Testing the textbook uncertainty estimate for a Coulomb-plus-cubic potential on the half-line

(a) A particle on the half-line x > 0, with ψ(0) = 0, has H = −d²/dx² + V with V = x³/2 − 1/x (ħ²/2m = 1). E₀ is its lowest energy. The kinetic energy here is at least (9/4)/⟨x²⟩. Let C be the minimum over s > 0 of F = 9/(4s²) + V(s). Prove or refute the claim E₀ ≥ C.
(b) As in (a), with V = x³/2 − 4/x.
(c) As in (a), with V = x³/2 − 16/x.

Bounds, including those on C, are rounded outwards (lower ones down, upper ones up). Gaps and percentages come from the rounded numbers as printed.

(a) Writing ψ = xf(x) makes f a radial function in 3 dimensions, with ∇²f = f″ + 2f′/x and weight x².

Jensen's inequality would settle it if V were convex in x², but −1/x is concave in it. Here F = s³/2 − 1/s + 9/(4s²), and
  s²(F − 19/12) = s⁵/2 − 19s²/12 − s + 9/4 = s(s − 7/6)²(s²/2 + 7s/6 + 49/24) + (43/27)(s − 3265/2752)² + 39551/4755456 ≥ 0
while F(6/5) = 108/125 − 5/6 + 25/16 = 9559/6000 < 1.594. So C is at most that, and at least 19/12 > 1.583.

The state f = e^(−a²x²/2) has ⟨xⁿ⁺²⟩/⟨xⁿ⟩ = (n + 3)/(2a²) and ⟨x⟩ = 2/(√π·a), and kinetic energy 3a²/2. So ⟨H⟩ = 3a²/2 + 2/(√π·a³) − 2a/√π, which has a minimum near a = 1.11, and a = 7/6 gives E₀ ≤ 49/24 + 432/(343√π) − 7/(3√π) < 1.436. That is less than C, so the claim is false.

A valid lower bound. For real W(x), integrating ‖f′ + Wf‖² by parts gives H = A†A + U, with A = d/dx + W and U = V + div W − W², where div W = W′ + 2W/x (it is enough to treat f that vanish near x = 0). As A†A ≥ 0, E₀ ≥ inf U, and a number lies under U if the difference can be written with no negative term. With W = bx + a/x, U = x³/2 − b²x² + 3b − 2ab − 1/x + (a − a²)/x², and inf U is largest near a = 0.209 and b = 1.10. For W = 11x/10 + 1/(5x),
  div W = 33/10 + 1/(5x²) and W² = 121x²/100 + 11/25 + 1/(25x²)
  U = x³/2 − 121x²/100 + 143/50 − 1/x + 4/(25x²)
  x²(U − 23/20) = x⁵/2 − 121x⁴/100 + 171x²/100 − x + 4/25 = (x − 3/2)²[(x − 1/3)²(x/2 + 9527/16200) + (121/16200)(x − 29/33)²] + x⁴/36 + 61x³/5400 ≥ 0
so E₀ ≥ 23/20 = 1.15.

So 1.150 ≤ E₀ ≤ 1.436, a gap of 15% of the kinetic energy (1.88). Numerically (uncertified) E₀ ≈ 1.4067. On the same scale the lower bound misses it by 14%, and the upper by 1.6%. C ≈ 1.5897 lies above the numerical E₀ by 9.7% of that scale.

(b) Jensen's inequality would settle it if V were convex in x², but −4/x is concave in it. Here F = s³/2 − 4/s + 9/(4s²), and
  s²(F + 4/3) = s⁵/2 + 4s²/3 − 4s + 9/4 = (s − 9/10)²(s³/2 + 9s²/10 + 243s/200 + 25/9) + 61s²/4500 + 317s/20000 ≥ 0
while F(5/6) = 125/432 − 24/5 + 81/25 < −1.270. So C is at most that, and at least −4/3 > −1.334.

The state f = e^(−ax) has ⟨xⁿ⁺¹⟩/⟨xⁿ⟩ = (n + 3)/(2a), and kinetic energy a². So ⟨H⟩ = a² + 15/(4a³) − 4a, which has a minimum near a = 2.23, and a = 7/3 gives E₀ ≤ 49/9 + 405/1372 − 28/3 < −3.593. That is less than C, so the claim is false.

A valid lower bound. With W = bx + a, U = x³/2 − b²x² − 2abx + 3b − a² + (2a − 4)/x, and inf U is largest near a = 2.00 and b = 0.176. For W = x/4 + 2,
  div W = 3/4 + 4/x and W² = x²/16 + x + 4
  U = x³/2 − x²/16 − x − 13/4
  U + 77/20 = x³/2 − x²/16 − x + 3/5 = (1/2)x(x − 1)² + (15/16)(x − 4/5)² ≥ 0
so E₀ ≥ −77/20 = −3.85.

So −3.850 ≤ E₀ ≤ −3.593, a gap of 5.4% of the kinetic energy (4.79). Numerically (uncertified) E₀ ≈ −3.6536. On the same scale the lower bound misses it by 4.1%, and the upper by 1.3%. C ≈ −1.3022 lies above the numerical E₀ by 49% of that scale.

(c) Jensen's inequality would settle it if V were convex in x², but −16/x is concave in it. Here F = s³/2 − 16/s + 9/(4s²), and
  s²(F + 57/2) = s⁵/2 + 57s²/2 − 16s + 9/4 = (256/9)(s − 9/32)² + s⁵/2 + s²/18 ≥ 0
while F(1/4) = 1/128 − 64 + 36 = −3583/128 < −27.9921. So C is at most that, and at least −57/2 = −28.5.

The state f = e^(−ax) has ⟨xⁿ⁺¹⟩/⟨xⁿ⟩ = (n + 3)/(2a), and kinetic energy a². So ⟨H⟩ = a² + 15/(4a³) − 16a, which has a minimum near a = 8.00, and a = 8 gives E₀ ≤ 64 + 15/2048 − 128 < −63.9926. That is less than C, so the claim is false.

A valid lower bound. With W = bx + a, U = x³/2 − b²x² − 2abx + 3b − a² + (2a − 16)/x, and inf U is largest near a = 8.00 and b = 0.00329. For W = x/300 + 8,
  div W = 1/100 + 16/x and W² = x²/90000 + 4x/75 + 64
  U = x³/2 − x²/90000 − 4x/75 − 6399/100
  U + 23999/375 = x³/2 − x²/90000 − 4x/75 + 11/1500 = (x − 1/5)²(x/2 + 11/60) + 1499x²/90000 ≥ 0
so E₀ ≥ −23999/375 > −63.9974.

So −63.9974 ≤ E₀ ≤ −63.9926, a gap of 0.0075% of the kinetic energy (64.0). Numerically (uncertified) E₀ ≈ −63.99268. On the same scale the lower bound misses it by 0.0074%, and the upper by 0.00013%. C ≈ −28.43333 lies above the numerical E₀ by 56% of that scale.